Weighted clusters for the spin-1/2 XXZ model on a 1/4-depleted body-centred cubic lattice, J = (1, 1), Δ = 2

Spins 1/2 sit on an infinite body-centred cubic lattice with 1/4 of its sites removed. Its 3D cell has three sites (A1, A2, B), and A2(1,0,0) is A2 shifted by (1,0,0) cells. Each cell's eight bonds form two symmetry classes:
class 1, J₁ = 1: A1–A2, A1–A2(1,0,0), A1–A2(0,−1,0), A1–A2(1,−1,0) (making sheets)
class 2, J₂ = 1: A1–B(0,0,1), A1–B(1,0,1), A2–B, A2–B(1,0,0) (making one-dimensional strands)
H = Σ J (SˣᵢSˣⱼ + SʸᵢSʸⱼ + Δ SᶻᵢSᶻⱼ) counts each bond once, with Δ = 2 and ħ = 1. Bound the ground-state energy per site, e.

Bounds are rounded outwards (lower ones down, upper ones up), and a tiny safety margin can shift even round values. Unless stated otherwise, gaps and percentages come from the printed numbers.

Let t₁, t₂ be the means of ⟨SˣSˣ + SʸSʸ⟩ over each class and z₁, z₂ those of ⟨SᶻSᶻ⟩ over each class. Then e = (4/3)t₁ + (4/3)t₂ + (8/3)z₁ + (8/3)z₂. One bond splits by its total Sᶻ, with levels −1, 0, 0.5. Term by term, e ≥ −(8/3) × 1 > −2.6667.

Any state bounds e from above. These repeat a unit along the given cell vectors, perhaps with commuting or disjoint gates on top, so that interval arithmetic can evaluate them on the infinite lattice.
optimized unit | repeated by | e ≤
six unentangled spins | (1,0,0) (1,−1,−2) (0,1,0) | −1.3333
six spins with 16 commuting gates exp(−iθSᶻSᶻ), one a bond, in local axes | (1,0,0) (1,−1,−2) (0,1,0) | −1.4059
one 15-site and one 9-site cluster | (2,1,0) (2,−1,0) (1,−1,−2) | −1.3744
one 14-site and one 10-site cluster joined by five 4-site and one 3-site gate | (2,0,0) (1,−1,−2) (0,2,0) | −1.3976

For Anderson's cluster bound, spread one cell's total couplings, 4 for t₁, 4 for t₂, 8 for z₁ and 8 for z₂, over the matching terms in a cluster, to make an operator W. Averaged over its symmetry copies, ⟨W⟩ = 3e in the ground state, so e ≥ λ/3 for its lowest eigenvalue λ. The weights can be tuned, and other terms added with weights that cancel over equivalent places, since neither changes that average. These are six of 50 clusters tried with tuned weights, each the best trade-off of bound and simplicity in its size range, except V, picked as a weaker contrast:
I, a class-2 bond with four of its eight neighbours: A1, B(0,0,1), A1(−1,0,0), B(1,0,1), A2, A2(0,−1,0)
II, A1 with its six neighbours and one further site: A1, B(0,0,1), B(1,0,1), A2(0,0,1), A2, A2(1,0,0), A2(0,−1,0), A2(1,−1,0)
III, a class-2 bond with its eight neighbours: A1, B(0,0,1), B(1,0,1), A2(0,0,1), A1(−1,0,0), A2(−1,0,1), A2, A2(0,−1,0), A2(1,0,0), A2(1,−1,0)
IV, a class-2 bond with its eight neighbours and two further sites: A1, B(0,0,1), B(1,0,1), A2(0,0,1), A1(−1,0,0), A2(−1,0,1), A2, A2(0,−1,0), A2(1,0,0), A2(1,−1,0), B(1,0,0), B(1,−1,0)
V, a class-2 square with eight of its twelve neighbours: A1, B(0,0,1), A2(0,0,1), B(1,0,1), A2, A1(0,0,1), A2(1,0,0), A2(0,−1,0), A1(−1,0,1), A1(0,1,1), A2(1,−1,0), A1(−1,1,1)
VI, A1 with its six neighbours and seven further sites: A1, B(0,0,1), B(1,0,1), A2(0,0,1), A1(1,0,0), A1(−1,0,0), A2, A2(1,0,0), A2(0,−1,0), A2(1,−1,0), B(1,0,0), B(1,−1,0), A2(1,0,1), A2(−1,0,1)

The table has certified lower bounds on e, with the number of free weights in brackets. The gap is from a row's best bound to the best trial state's energy, relative to that energy's magnitude, 1.4059.
cluster | sites | bonds by class | equal weights | tuned weights | added pair terms | added four-site terms | gap | seconds
I | 6 | 4+3 | −1.5403 | −1.5081 (6) | none free | −1.5079 (17) | 7.3% | 0.2
II | 8 | 4+4 | −1.5043 | −1.4619 (2) | none free | −1.4618 (3) | 4.0% | 0.5
III | 10 | 6+6 | −1.4981 | −1.4351 (14) | −1.4173 (34) | not run | 0.81% | 2
IV | 12 | 6+10 | −1.5044 | −1.4272 (18) | −1.4154 (46) | not run | 0.68% | 14
V | 12 | 8+4 | −1.4611 | none free | none free | not run | 3.9% | 0.3
VI | 14 | 8+12 | −1.4862 | −1.4243 (10) | −1.4130 (28) | not run | 0.51% | 16
On VI, tuned weights close 77% of the gap from −1.4862 and added pair terms 14%. The 10 sites of III beat the 12 of V by 0.0438.

Number the sites of III from 1 to 10. Each row's terms share its weight evenly.
for | terms | equal weight | mean in a ground state of that W | tuned weight
t₁ | 1–7, 1–8 | 4/3 | −0.090 | 1.45
t₁ | 1–9, 1–10 | 4/3 | −0.100 | 2.01
t₁ | 5–7, 5–8 | 4/3 | −0.165 | 0.54
t₂ | 1–2 | 2/3 | −0.069 | 1.19
t₂ | 1–3 | 2/3 | −0.080 | 1.2
t₂ | 2–4 | 2/3 | −0.115 | 0.45
t₂ | 2–5 | 2/3 | −0.095 | 0.33
t₂ | 2–6 | 2/3 | −0.173 | 0.64
t₂ | 3–4 | 2/3 | −0.239 | 0.19
z₁ | 1–7, 1–8 | 8/3 | −0.217 | 7.85
z₁ | 1–9, 1–10 | 8/3 | −0.230 | 1.57
z₁ | 5–7, 5–8 | 8/3 | −0.227 | −1.42
z₂ | 1–2 | 4/3 | −0.204 | 4.94
z₂ | 1–3 | 4/3 | −0.202 | 1.26
z₂ | 2–4 | 4/3 | −0.202 | 1.09
z₂ | 2–5 | 4/3 | −0.201 | 1.67
z₂ | 2–6 | 4/3 | −0.235 | 0.03
z₂ | 3–4 | 4/3 | −0.239 | −0.99
Equal weights let t₂ be −0.239 on 3–4 but −0.069 on the equivalent 1–2. Tuning gives these two terms the weights 0.19 and 1.2, and both means become −0.091 in a mixture of the tuned W's lowest states. For total Sᶻ = 0, 1, 2, 3, 4, W's lowest levels are −4.1746, −4.3051, −4.3059, −4.2707, −4.0476, and no other sector goes below the least of them. With these rounded weights, interval Cholesky factorization proves W ≥ −4.3059, so e ≥ −1.4353. The table's −1.4351 comes from a separate certificate, with the weights tuned to seven decimals.

That optimum still tells apart operators that the lattice makes equivalent. Added terms equalize the sets (a), (b) and (c) in turn, each the best of up to four tried, using four of the 20 further free weights.
set | added terms | mean just before its turn | weight
(a) | Sᶻ₁Sᶻ₅ | 0.218 | −3
(a) | Sᶻ₄Sᶻ₆ | 0.217 | −0.2
(a) | Sᶻ₇Sᶻ₉, Sᶻ₈Sᶻ₁₀ | 0.240 | 3.2
(b) | Sᶻ₂Sᶻ₇, Sᶻ₂Sᶻ₈ | 0.226 | −2
(b) | Sᶻ₃Sᶻ₉, Sᶻ₃Sᶻ₁₀ | 0.229 | 2
(c) | Sᶻ₂Sᶻ₉, Sᶻ₂Sᶻ₁₀ | 0.226 | −1.8
(c) | Sᶻ₃Sᶻ₇, Sᶻ₃Sᶻ₈ | 0.230 | 1.8
The 18 earlier weights are now 1.8, 2, 0.2, 1.4, 0.9, 0.5, 0.7, 0.5, 0, 5.2, 4.2, −1.4, 4.7, 4.1, −0.2, −1, 0.1, 0.3. With this rounding, W ≥ −4.2544, so e ≥ −1.4182, a gain of 0.0171. With unrounded weights, the three steps bring 93%, 3% and 4% of the gain. The table's −1.4173 comes from a separate certificate, with all 34 free weights tuned to seven decimals.

The best lower bound is the table's entry for VI with added pair terms, whose certificate isn't printed. So −1.4130 ≤ e ≤ −1.4059, which is 0.0726 to 0.0797 below the unentangled state's −1.3333. Quantum Monte Carlo on 1080 sites at temperature 1/40 gives an uncertified −1.4082 ± 0.0002, 68% of the way from the lower bound to the upper.
uncertified mean | optimum of cluster VI | best trial state | difference × coefficient in e
t₁ | −0.0580 | −0.0468 | 0.0149
t₂ | −0.0695 | −0.0586 | 0.0145
z₁ | −0.2317 | −0.2361 | −0.0117
z₂ | −0.2344 | −0.2384 | −0.0107
The last column adds up to 0.0070, which differs from cluster VI's gap of 0.0071 owing to rounding.

Retuning cluster IV, without added terms, at other values of Δ gives these bounds, beside its uncertified means:
Δ | e ≥ | t₁ | t₂ | z₁ | z₂
0.5 | −0.8086 | −0.27 | −0.28 | −0.05 | −0.06
1 | −0.9027 | −0.21 | −0.24 | −0.10 | −0.12
1.5 | −1.1312 | −0.10 | −0.12 | −0.21 | −0.21
2.5 | −1.7404 | −0.05 | −0.06 | −0.24 | −0.24
3 | −2.0608 | −0.04 | −0.05 | −0.24 | −0.24
4 | −2.7119 | −0.03 | −0.04 | −0.25 | −0.25
Used as a trial state at another Δ, the original ground state has energy e + ((4/3)z₁ + (4/3)z₂)(Δ − 2), which can't be below that row's bound. Since e ≤ −1.4059, Δ = 4 gives (4/3)z₁ + (4/3)z₂ ≥ (−2.7119 + 1.4059)/2 ≥ −0.653 and Δ = 1.5 gives (4/3)z₁ + (4/3)z₂ ≤ (−1.1312 + 1.4059)/(−0.5) ≤ −0.549.